Sums of squares for the gap of a qutrit chain with a matrix-product ground state

On an infinite chain with the states |0⟩, |1⟩, |2⟩, Ω has amplitudes ⋯A(s₁)A(s₂)⋯, where
A(0) = [[1,−1], [−1,1]]
A(1) = [[1,2], [2,−1]]
A(2) = [[2,1], [−2,−2]]
In H = Σhᵢ, each h projects 2 adjacent sites on the kernel of their density matrix in Ω. Bound the bulk gap Δ.

All bounds are rounded outwards (lower ones down, upper ones up). The percentage width comes from the printed bounds, as does the factor after “at least”, which is rounded down.

The entries of A(s₁)A(s₂) give the 2-site states that occur in Ω:
(1,1): 2|00⟩ − |01⟩ + 4|02⟩ − |10⟩ + 5|11⟩ − 2|12⟩ + |20⟩ + 4|21⟩ + 2|22⟩
(1,2): −2|00⟩ + 3|01⟩ + 3|02⟩ + |10⟩ − 3|12⟩ − |20⟩ + 3|21⟩
(2,1): −2|00⟩ + |01⟩ − 4|02⟩ + 3|10⟩ + 6|12⟩ − 6|21⟩
(2,2): 2|00⟩ − 3|01⟩ − 3|02⟩ − 3|10⟩ + 5|11⟩ + 4|12⟩ − 2|21⟩ + 2|22⟩
They span 4 of 9 dimensions. Products of length 2 span all 2×2 matrices and 3 sites have exactly 4 zero-energy states. So on any longer stretch those differ only by their end indices, and Ω is the infinite chain's only one. The range of h is the orthogonal complement, spanned by these vectors:
|12⟩ + |21⟩ − |22⟩
2|11⟩ − 2|12⟩ − 2|21⟩ − 3|22⟩
3|00⟩ + 2|10⟩ − 4|20⟩
3|00⟩ + 3|01⟩ − 3|02⟩ + |10⟩ + |11⟩ − |12⟩ + |20⟩ + |21⟩ − |22⟩
3|00⟩ + 4|01⟩ + |02⟩ − 2|10⟩ − |11⟩ + |12⟩ + |20⟩ − |21⟩ + |22⟩

The transfer map E(X) = ΣA(s)XA(s)ᵀ is [[6,3,3,6], [−3,−4,3,−5], [−3,3,−4,−5], [9,1,1,6]] on X₁₁,X₁₂,X₂₁,X₂₂. From (x + 7)(x + 3)(x − 4)(x − 10) = 0 its top eigenvalue is λ = 10, with left eigenvector L = [[3,1], [1,2]] and right R = [[18,−19], [−19,31]]. The next in modulus is −7, so the correlation length is 2.80.

One site has density matrix [[261,−250,22], [−250,390,60], [22,60,129]]/780. A single mode Σₓe^(ikx)(Oₓ − ⟨O⟩)Ω is orthogonal to Ω, so Δ is at most its energy f/S, where f and S are the Fourier sums over all x of ⟨O₀†HOₓ⟩ and of the connected Cₓ = ⟨O₀†Oₓ⟩. Cₓ and S come from unrounded values:
O | ⟨O⟩ | C₀, C₁, C₂ | f | k | S | Δ ≤
|0⟩⟨0| | 87/260 | 0.223, 0.0219, −0.00154 | 0.1943 − 0.05802 cos k | 0 | 0.2692 | 0.507
|0⟩⟨1| | −25/78 | 0.397, 0.0171, 0.0289 | 0.3426 − 0.02896 cos k | 0 | 0.4979 | 0.630
|0⟩⟨2| | 11/390 | 0.165, −0.00131, 0.0165 | 0.1394 + 0.04347 cos k | π | 0.2972 | 0.323
|1⟩⟨0| | −25/78 | 0.232, 0.0171, 0.0289 | 0.2114 + 0.01980 cos k | π | 0.3108 | 0.617
|1⟩⟨1| | 1/2 | 1/4, 0, 0 | 0.313 − 0.0519 cos k | 0 | 1/4 | 1.05
|1⟩⟨2| | 1/13 | 539/3380, −99/1352, 0.0554 | 0.102 − 0.00479 cos k | π | 0.687 | 0.156
|2⟩⟨0| | 11/390 | 0.334, −0.00131, 0.0165 | 0.3491 + 0.1265 cos k | π | 0.4664 | 0.478
|2⟩⟨1| | 1/13 | 167/338, −99/1352, 0.0554 | 0.541 + 0.110 cos k | π | 93/91 | 0.422
|2⟩⟨2| | 43/260 | 0.138, 0.0126, 27/6760 | 0.194 − 0.00825 cos k | 0 | 0.177 | 1.05
Optimizing a plane wave of one tensor B that replaces the A's on 1, 2, 3, 4, 5 sites (8, 24, 72, 216, 648 parameters, 2 s) gives Δ ≤ 0.0303, 0.0285, 0.0282, 0.0282, 0.0281 at k = π.

Lower bounds. Let εₘ be the least nonzero level of m consecutive terms with open ends. Terms more than 1 apart commute, so their products are ≥ 0, and ‖h‖ ≤ 1. Squaring the block and adding its translates, as Knabe did, then gives Δ ≥ (mεₘ − 1)/(m − 1), which no length below makes positive. More flexibly, a semidefinite program makes Σᵢⱼhᵢhⱼ/(m − |i − j|) − γΣhᵢ/m + Y⊗1 − 1⊗Y ≥ 0 on the block, where Y acts on the excited states of m − 1 terms, within each class of strings that they connect. Over all translates Y cancels and only distant products are missing, so H² ≥ γH and Δ ≥ γ.
m | largest matrix | εₘ ≥ | unknowns in Y | γ | seconds
2 | 27 | 0.0963 | 15 | fails (≈ −0.41) | <0.01
3 | 81 | 0.0884 | 276 | 0.00959 | 0.08
4 | 243 | 0.0767 | 3003 | 0.0247 | 6

What mattered at m = 3. Each version of that inequality is limited by a worst block state (uncertified), whose products at distance 0, 1, … add up to about the best γ, in units of its energy. With Y = 0 it has 39, 52, 9% of its energy on successive terms, whereas Y forces equal shares.
version | products by distance | γ
Y = 0 | 1.000, −1.374, 0.055 | none
no products beyond distance 1 | 1.000, −1.153 | none
full | 1.0000, −1.0175, 0.0271 | 0.00959

So 0.0247 ≤ Δ ≤ 0.0281, a width of 12% of the upper bound. The level ε₄ exceeds Δ by a factor of at least 2.7. A ring of 9 sites has gap 0.0540 (uncertified), but these bounds are for the infinite chain.